A one-dimensional cluster ABCD with contact forces

The real line holds one particle A of mass 3, one particle B of mass 9, one particle C of mass 1 and a fixed centre D. H = Σpᵢ²/2mᵢ + Σgᵢⱼδ(xᵢ − xⱼ) over six pairs (ħ = 1), where g(AB) = 1, g(AC) = −1, g(AD) = −1, g(BC) = −2, g(BD) = −4 and g(CD) = −2. Is ABCD stable, and where is the bottom E of its spectrum?

Decimal bounds, including those on the margin of stability, are rounded outwards (lower ones down, upper ones up). Percentages come from the printed bounds.

A pair of reduced mass μ has the cusp exp(−κ|x|), with κ = −μg: κ(AB) = −1 × 9/4 = −9/4, κ(AC) = 1 × 3/4 = 3/4, κ(AD) = 1 × 3 = 3, κ(BC) = 2 × 9/10 = 9/5, κ(BD) = 4 × 9 = 36 and κ(CD) = 2 × 1 = 2. So AC is bound at −½ × 3/4 × 1 = −3/8, AD is bound at −½ × 3 × 1 = −3/2, BC is bound at −½ × 9/5 × 2 = −9/5, BD is bound at −½ × 36 × 4 = −72 and CD is bound at −½ × 2 × 2 = −2.

Share each particle's kinetic energy equally among its attractive pairs (two for A, two for B, three for C), which then have reduced masses μ(AC) = 2, μ(AD) = 6, μ(BC) = 18/7, μ(BD) = 18 and μ(CD) = 3. Dropping the AB repulsion leaves E ≥ −Σμg²/2 = −1114/7 ≥ −159.1429.

Barta: E is at least the least Hψ/ψ of any positive ψ. The product ψ of the six cusps cancels every δ, and decays in each gap at the rate a = Σκ of the pairs spanning it. With vᵢ = −∂ᵢ ln ψ/mᵢ, the twelve orderings up to reflection have
ordering | a | v | Hψ/ψ = −Σ½mv² | probability
ABCD | 3/2, 831/20, 41 | −1/2, −89/20, 11/20, 0 | −7171/80 | 0.0206
ABDC | 3/2, 831/20, 91/20 | −1/2, −89/20, 0, 91/20 | −7987/80 | 0.1855
ACBD | 3/2, 91/20, 41 | −1/2, −61/20, −81/20, 0 | −6307/80 | 0.1880
ACDB | 3/2, 91/20, 711/20 | −1/2, −61/20, 0, 79/20 | −6019/80 | 0.2168
ADBC | 3/2, 73/2, 91/20 | −1/2, 0, 71/20, 91/20 | −1079/16 | 0.2112
ADCB | 3/2, 73/2, 711/20 | −1/2, 0, 19/20, 79/20 | −5683/80 | 0.0270
BACD | 711/20, 831/20, 41 | −79/20, −2, 11/20, 0 | −6109/80 | 0.0009
BADC | 711/20, 831/20, 91/20 | −79/20, −2, 0, 91/20 | −1385/16 | 0.0078
BCAD | 711/20, 73/2, 41 | −79/20, −19/20, −3/2, 0 | −5923/80 | 0.0010
BDAC | 711/20, 91/20, 91/20 | −79/20, 0, 0, 91/20 | −1289/16 | 0.0715
CABD | 91/20, 91/20, 41 | −91/20, 0, −81/20, 0 | −6733/80 | 0.0620
CBAD | 91/20, 73/2, 41 | −91/20, −71/20, −3/2, 0 | −1127/16 | 0.0077
The least value, in ABDC, proves E ≥ −7987/80 = −99.8375. The probabilities go as 1/Πa, and averaging with their unrounded values gives E ≤ −79.9987.

The v need not be a gradient. Squaring ∂ᵢ + mᵢvᵢ proves E ≥ −max Σ½mv² whenever the separation speeds of two neighbours, before and after their exchange, add up to at least −2g: −2 for AB, 2 for AC, 2 for AD, 4 for BC, 8 for BD and 4 for CD. The centre D keeps v = 0. The optimum rounds to this, with v reversed and negated in mirror images.
ordering | v | Σ½mv²
ABCD | −0.49, −4.23, −0.12, 0 | 80.8854
ABDC | −0.47, −4.03, 0, 3.88 | 80.9426
ACBD | −1.26, −3.86, −3.97, 0 | 80.75525
ACDB | −1.1, −3.44, 0, 4.03 | 80.81585
ADBC | −0.54, 0, 3.97, 4.31 | 80.6495
ADCB | −0.59, 0, 0.56, 4.22 | 80.81675
BACD | −4.03, −2.29, 0.12, 0 | 80.9574
BADC | −3.79, −2.23, 0, 4.12 | 80.585
BCAD | −4.14, −1, −1.41, 0 | 80.61035
BDAC | −4.01, 0, −0.23, 4.11 | 80.88585
CABD | −4.2, 0.4, −3.99, 0 | 80.70045
CBAD | −4.71, −3.85, −1.46, 0 | 80.9907
In ABDC, for instance, AB has −3.56 + 1.56 = −2 with BADC, BD has 4.03 + 3.97 = 8 with ADBC and DC has 3.88 + 0.12 = 4 with ABCD. Hence E ≥ −80.9907.

For an upper bound, let the rate in a gap depend freely on the two groups that it separates: a = 2 for A–BCD, 36.7 for B–ACD, 4.2 for C–ABD, 40.7 for D–ABC, 39.7 for AB–CD, 5.3 for AC–BD and 38.4 for AD–BC.
ordering | probability, rounded to sum to 1 | v | Σ½mv² | contacts Σga
ABCD | 0.0216 | −2/3, −377/90, −1, 0 | 80.13 | 2 − 79.4 − 81.4 = −158.8
ABDC | 0.2093 | −2/3, −377/90, 0, 4.2 | 88.45 | 2 − 158.8 − 8.4 = −165.2
ACBD | 0.1618 | −2/3, −3.3, −59/15, 0 | 75.73 | −2 − 10.6 − 162.8 = −175.4
ACDB | 0.1794 | −2/3, −3.3, 0, 367/90 | 80.94 | −2 − 10.6 − 146.8 = −159.4
ADBC | 0.2163 | −2/3, 0, 3.8, 4.2 | 74.47 | −2 − 153.6 − 8.4 = −164
ADCB | 0.0248 | −2/3, 0, 1.7, 367/90 | 76.94 | −2 − 76.8 − 73.4 = −152.2
BACD | 0.0012 | −367/90, −1, −1, 0 | 76.83 | 36.7 − 39.7 − 81.4 = −84.4
BADC | 0.0114 | −367/90, −1, 0, 4.2 | 85.15 | 36.7 − 39.7 − 8.4 = −11.4
BCAD | 0.0012 | −367/90, −1.7, −23/30, 0 | 77.15 | −73.4 − 38.4 − 40.7 = −152.5
BDAC | 0.0854 | −367/90, 0, 11/30, 4.2 | 83.85 | −146.8 − 5.3 − 4.2 = −156.3
CABD | 0.0770 | −4.2, −11/30, −59/15, 0 | 78.64 | −4.2 + 5.3 − 162.8 = −161.7
CBAD | 0.0106 | −4.2, −3.8, −23/30, 0 | 74.68 | −8.4 + 38.4 − 40.7 = −10.7
The unrounded entries give E ≤ −80.3582, and sums of 3, 8 and 24 such functions give −80.4025, −80.4705 and −80.5001 (0.90 s).

Against E ≤ −80.5001, relative gaps are 98% for shared kinetic energy, 24% for Barta and 0.37% for the unrounded v, whose bound is −80.7983 (20 ms). Dropping the AB repulsion lowers that to −83.164. Uncertified, the optimum's multipliers (and the trial state) give probability 0.233 (0.221) to ABDC, 0.219 (0.217) to ADBC and 0.142 (0.173) to ACDB, the trial state's three likeliest orderings, while ⟨δ⟩ is 1.36 (1.61) for AB, 1.91 (1.52) for AC, 1.58 (1.80) for AD, 3.77 (3.70) for BC, 36.08 (36.09) for BD and 3.81 (3.78) for CD.

The same bound on the fragments gives thresholds of at least −79.5771 for A + BCD, −579/8 for AC + BD, at least −72.0092 for C + ABD, at least −5.0015 for B + ACD, −33/10 for AD + BC, at least −2.4054 for D + ABC and −2 for AB + CD. So ABCD is stable, by at least 0.9230, or about 1.1% of |E|.